LiB⁷⁺ at a bond length of 0.6: from a local energy fitted at a few configurations to a proof

An electron moves around two fixed nuclei on the z axis: A, of charge 5, at z = −0.3, and B, of charge 3, at z = 0.3. The boron nucleus is A, not B. The electron's distances are a from A and b from B. E is the ground-state energy. In atomic units, without the constant Coulomb energy between A and B,
  H = −∇²/2 + V, with V = −5/a − 3/b.
A large variational calculation gives E ≈ −17.8042 (computed), and the continuum starts at 0. The task is to prove a lower bound without a basis set.

Use the prolate spheroidal coordinates λ = 5(a + b)/3 and μ = 5(a − b)/3, and let p = λ² − μ², so that λ ≥ 1, −1 ≤ μ ≤ 1 and V = 20μ/(3p) − 80λ/(3p). The lowest state is unique and has no nodes, so it is a function of λ and μ. With Δ = ∇²,
  |∇λ|² = 100(λ² − 1)/(9p), |∇μ|² = 100(1 − μ²)/(9p), ∇λ·∇μ = 0, Δλ = 200λ/(9p), Δμ = −200μ/(9p).

The local energy of φ = exp(−S) is
  W = Hφ/φ = V + ΔS/2 − |∇S|²/2.
For any state ψ of this form, integration by parts gives ⟨ψ|H − W|ψ⟩ = ∫|∇ψ − ψ∇φ/φ|²/2 ≥ 0, so E ≥ inf W (Barta's inequality). Here S must be finite inside the region. It may have cusps, but no kink across a surface, which would add a delta function to W. It is easy to choose the coefficients that maximize the lowest W on a sample of configurations, but that proves nothing, since the optimum tends to push W down wherever it is not sampled. So minimize W numerically to find a counterexample, a simple configuration where W is lower, add it to the sample, and optimize again. The coefficients are rounded one at a time, optimizing the rest again. Rounding can lower W a little. The final bound is a round number just below inf W, and its gap to E comes from the printed numbers. Where W can diverge, the constraint is that its leading coefficient is not negative. Limits are for ε → 0⁺.

Take S = αλ + βμ + γ/(3 − μ) + δ ln(10 + λ²), for which
  W = 20(5α − 12)λ/(9p) + 20(3 − 5β)μ/(9p) + 100δ(λ² − 1)/(9p(10 + λ²)) + 200δλ²/(9p(10 + λ²)) − 200δλ²(λ² − 1)/(9p(10 + λ²)²) − 100γμ/(9p(3 − μ)²) + 100γ(1 − μ²)/(9p(3 − μ)³) − 50(α + 2δλ/(10 + λ²))²(λ² − 1)/(9p) − 50(1 − μ²)(β + γ/(3 − μ)²)²/(9p).
The last two terms of S were picked by scanning about 25 simple ones, with constants sized from the variational wave function. That scan already optimized S over all configurations, and proved E ≥ −18.02 with
  S = 1.53λ + 2.084μ − 11/(3 − μ) + 0.54 ln(10 + λ²).
Here the coefficients are found again from a sample, and the known optimum's gap to E sets how finely to round, and when to stop.

Begin with a sample of typical configurations, drawn at random from the variational wave function and moved to the nearest points of a coarse grid:
  λ = 1.1, μ = −1 (on the axis, 0.030 from A): W ≈ −171.43 + 58.201α + 52.91β + 3.3069γ + 12.199δ − (2.357α + 0.46257δ)²
  λ = 1.5, μ = 0 (in the midplane): W ≈ −17.78 + 7.407α + 0.1829γ + 2.133δ − (1.757α + 0.4302δ)² − (1.571β + 0.1746γ)²
  λ = 2.5, μ = −1 (on the axis, 0.45 from A): W ≈ −13.97 + 5.291α + 2.116β + 0.1323γ + 1.786δ − (2.357α + 0.7252δ)²
  λ = 1.5, μ = −0.5 (0.30 from A): W ≈ −21.67 + 8.333α + 2.778β + 0.3239γ + 2.399δ − (1.863α + 0.4563δ)² − (1.443β + 0.1178γ)²
  λ = 1.25, μ = −0.5 (0.23 from A): W ≈ −27.94 + 10.58α + 4.233β + 0.4936γ + 2.589δ − (1.543α + 0.3336δ)² − (1.782β + 0.1454γ)²

Round 1. The best coefficients for the sample are about δ = 1.1, γ = −7.3, β = 1.881 and α = 1.35, and the lowest W in it is then −17.69. That is above the computed E, so W must be lower somewhere else.
A counterexample is λ = 1, μ = 1 − ε (at B), where
  εW → 50α/9 − 50β/9 − 25γ/18 + 100δ/99 − 10.
With these coefficients that is −1.7, so W → −∞. Add it to the sample.

Round 2. The best coefficients for the sample are about δ = 0.57, γ = −8.5, β = 1.925 and α = 1.504, and the lowest W in it is then −17.71. That is above the computed E, so W must be lower somewhere else.
A counterexample is λ = 1, μ = 0.96 (between A and B, 0.012 from B), where
  W ≈ −258.503 + 141.723α − 136.054β − 31.384γ + 25.7679δ − (2.35702β + 0.566374γ)².
With these coefficients that is −25.88. Add it to the sample.

Round 3. The best coefficients for the sample are about δ = 0.57, γ = −8.85, β = 1.946 and α = 1.505, and the lowest W in it is then −17.73. That is above the computed E, so W must be lower somewhere else.
A counterexample is λ = 1, μ = 0.9 (between A and B, 0.030 from B), where
  W ≈ −108.772 + 58.4795α − 52.6316β − 10.7348γ + 10.6326δ − (2.35702β + 0.534472γ)².
With these coefficients that is −22.14. Add it to the sample.

Round 4. The best coefficients for the sample are about δ = 0.56, γ = −9.41, β = 1.978 and α = 1.51, and the lowest W in it is then −17.76. That is above the computed E, so W must be lower somewhere else.
A counterexample is λ = 1, μ = 0.8 (between A and B, 0.060 from B), where
  W ≈ −59.259 + 30.864α − 24.691β − 4.058γ + 5.6117δ − (2.357β + 0.48699γ)².
With these coefficients that is −20.17. Add it to the sample.

Round 5. The best coefficients for the sample are about δ = 0.56, γ = −10.3, β = 2.03 and α = 1.5133, and the lowest W in it is then −17.81.
A counterexample is λ = 1, μ = 0.7 (between A and B, 0.090 from B), where
  W ≈ −43.137 + 21.786α − 15.251β − 1.9697γ + 3.9612δ − (2.357β + 0.44556γ)².
With these coefficients that is −18.66. Add it to the sample.

Round 6. The best coefficients for the sample are about δ = 0.56, γ = −11, β = 2.071 and α = 1.516, and the lowest W in it is then −17.86.
A counterexample is λ = 1, μ = −0.9 (between A and B, 0.030 from A), where
  W ≈ −171.93 + 58.48α + 52.632β + 3.6476γ + 10.633δ − (2.357β + 0.15497γ)².
With these coefficients that is −18.54. Add it to the sample.

Round 7. The best coefficients for the sample are about δ = 0.44, γ = −10.52, β = 2.033 and α = 1.552, and the lowest W in it is then −17.88.
A counterexample is λ = 1.2, μ = −0.9 (0.090 from A), where
  W ≈ −60.317 + 21.164α + 15.873β + 1.1001γ + 4.9476δ − (1.9698α + 0.41324δ)² − (1.2944β + 0.085102γ)².
With these coefficients that is −18.10. Add it to the sample.

Round 8. The best coefficients for the sample are about δ = 0.58, γ = −11.1, β = 2.091 and α = 1.5155, and the lowest W in it is then −17.90.
A counterexample is λ = 1, μ = −0.8 (between A and B, 0.060 from A), where
  W ≈ −88.889 + 30.864α + 24.691β + 1.9124γ + 5.6117δ − (2.357β + 0.16323γ)².
With these coefficients that is −18.17. Add it to the sample.

Round 9. The best coefficients for the sample are about δ = 0.51, γ = −10.8, β = 2.068 and α = 1.5365, and the lowest W in it is then −17.91.
A counterexample is λ = 1, μ = 0.64 (between A and B, 0.11 from B), where
  W ≈ −37.94 + 18.82α − 12.045β − 1.3172γ + 3.4218δ − (2.357β + 0.42319γ)².
With these coefficients that is −18.05. Add it to the sample.

Round 10. The best coefficients for the sample are about δ = 0.51, γ = −11, β = 2.08 and α = 1.537, and the lowest W in it is then −17.92.
A counterexample is λ = 2, μ = −0.8 (0.36 from A), where
  W ≈ −17.46 + 6.6138α + 2.6455β + 0.2049γ + 2.1933δ − (2.2272α + 0.63634δ)² − (0.77152β + 0.053429γ)².
With these coefficients that is −18.01. Add it to the sample.

Round 11. The best coefficients for the sample are about δ = 0.44, γ = −11.05, β = 2.087 and α = 1.549, and the lowest W in it is then −17.95.
A counterexample is λ = 1.2, μ = −0.8 (0.12 from A), where
  W ≈ −46.67 + 16.67α + 11.11β + 0.8606γ + 3.896δ − (1.748α + 0.3667δ)² − (1.581β + 0.1095γ)².
With these coefficients that is −18.06. Add it to the sample.

Round 12. The best coefficients for the sample are about δ = 0.52, γ = −11.3, β = 2.118 and α = 1.533, and the lowest W in it is then −17.98.
A counterexample is λ = 1.1, μ = −0.7 (0.12 from A), where
  W ≈ −47.22 + 16.98α + 10.8β + 0.9445γ + 3.558δ − (1.273α + 0.2498δ)² − (1.984β + 0.1449γ)².
With these coefficients that is −18.05. Add it to the sample.

Round 13. The best coefficients for the sample are about δ = 0.44, γ = −11, β = 2.092 and α = 1.5536, and the lowest W in it is then −17.98.
A counterexample is λ = 1.3, μ = 0.6 (0.21 from B), where
  W ≈ −23.058 + 10.86α − 5.0125β − 0.48346γ + 2.766δ − (1.6977α + 0.37759δ)² − (1.635β + 0.28386γ)².
With these coefficients that is −18.09. Add it to the sample.

Round 14. The best coefficients for the sample are about δ = 0.55, γ = −11, β = 2.084 and α = 1.527, and the lowest W in it is then −18.01.
No configuration is much lower now. With S = 1.527λ + 2.084μ − 11/(3 − μ) + 0.55 ln(10 + λ²), the inequality W ≥ −18.02, with its denominators cleared, was verified rigorously for all configurations by Bernstein subdivision. That proves E ≥ −18.02, which leaves a gap of 0.22 to the computed E. This bound is the same as the one that the scan had already proved. Without rounding, the lowest W in the sample could reach −18.00 (computed). So no coefficients can give more than about that, and the rest of the gap needs more terms.